A two-dimensional donor in a magnetic field, with a flux line: moment bounds

In effective atomic units H = ½(p + A)² − 1/r in the continuum plane, with A_φ = 0.25r + 0.25/r and no spin. Enclose E, the lowest level that goes as e^(imφ) with m = −1 and vanishes at the origin.

Bounds are rounded outwards (lower ones down, upper ones up). Gaps and percentages come from the printed numbers.

The radial potential is (9/32)/r² − 1/r − 0.1875 + 0.03125r². Without the charge, the lowest radial function is g = r^(3/4) exp(−0.125r²), at 0.25. Write E = 0.25 − b. Then b > 0, and dropping the r² term gives b ≤ 0.7575.

The true radial function ψ is positive, so μⱼ = ∫rʲgψ dr are moments of a positive measure. Testing the equation against rʲg gives (b + 0.25j)μⱼ₊₁ = μⱼ + ½j(j + 3/2)μⱼ₋₁. From μ₀ = 1,
  μ₁ = 1/b
  μ₂ = (μ₁ + (5/4)μ₀)/(b + 0.25) = (4 + 5b)/[b(1 + 4b)]
  μ₃ = (μ₂ + (7/2)μ₁)/(b + 0.5) = (15 + 38b)/[b(1 + 4b)(1 + 2b)]
  μ₄ = (μ₃ + (27/4)μ₂)/(b + 0.75) = (168 + 503b + 270b²)/[b(1 + 4b)(1 + 2b)(3 + 4b)]
  μ₅ = (μ₄ + 11μ₃)/(b + 1) = (663 + 2417b + 1942b²)/[b(1 + 4b)(1 + 2b)(3 + 4b)(1 + b)]
  μ₆ = (μ₅ + (65/4)μ₄)/(b + 1.25) = (13572 + 53283b + 58013b² + 17550b³)/[b(1 + 4b)(1 + 2b)(3 + 4b)(1 + b)(5 + 4b)]

So every Hankel determinant of the moments is positive. Each is cleared of positive factors here, and solved within the interval left so far.
  μ₀μ₂ − μ₁²: −1 + 5b² > 0, so b ≥ 0.44721.
  μ₁μ₃ − μ₂²: −1 + 26b + 47b² − 50b³ > 0, which gains nothing at this precision.
  3×3, from μ₀ to μ₄: 18 − 114b − 797b² − 454b³ + 2244b⁴ + 2200b⁵ > 0, so b ≥ 0.58422.
  3×3, from μ₁ to μ₅: −27 + 252b + 10950b² + 56457b³ + 80084b⁴ − 64832b⁵ − 230640b⁶ − 134800b⁷ > 0, so b ≤ 0.67255.
  4×4, from μ₀ to μ₆: 405 + 16848b + 181953b² + 927294b³ + 2062593b⁴ − 1426214b⁵ − 18574579b⁶ − 37160148b⁷ − 10980548b⁸ + 64410432b⁹ + 104133552b¹⁰ + 65112000b¹¹ + 15048000b¹² > 0, so b ≥ 0.61925.

To illustrate, take b a little off the final result. At b = 0.63, μ₁ to μ₇ are 1.58730, 3.22421, 7.76970, 21.4008, 65.5629, 219.854 and 795.784, and the matrix from μ₁ has pivots 1.59, 1.22, 1.67 and −0.38. So that is excluded.

Exact root isolation continues this, with abs(b) taken at the last upper bound:
last moment | degree in b | b ≥ | b ≤ | gap/abs(b) | seconds
μ₂ | 2 | 0.44 | 0.76 | 0.51 | <0.001
μ₃ | 3 | 0.44 | 0.76 | 0.51 | 0.001
μ₄ | 5 | 0.58 | 0.76 | 0.29 | 0.003
μ₅ | 7 | 0.584 | 0.673 | 0.14 | 0.004
μ₆ | 12 | 0.619 | 0.673 | 0.086 | 0.006
μ₇ | 14 | 0.619 | 0.630 | 0.018 | 0.008
μ₈ | 20 | 0.6247 | 0.6297 | 0.0080 | 0.01
μ₉ | 22 | 0.6247 | 0.6259 | 0.0019 | 0.02
μ₁₀ | 30 | 0.62538 | 0.62584 | 7.4e-4 | 0.03
μ₁₁ | 33 | 0.62538 | 0.62550 | 1.9e-4 | 0.03
μ₁₂ | 42 | 0.625448 | 0.625491 | 6.9e-5 | 0.1
μ₁₃ | 45 | 0.6254489 | 0.6254589 | 1.6e-5 | 0.1
μ₁₄ | 56 | 0.6254552 | 0.6254589 | 5.9e-6 | 0.2
So −0.3754589 ≤ E ≤ −0.3754552. First-order theory gives b ≈ √0.25·Γ(5/4)/Γ(7/4) ≈ 0.4931, which understates the binding by 21%.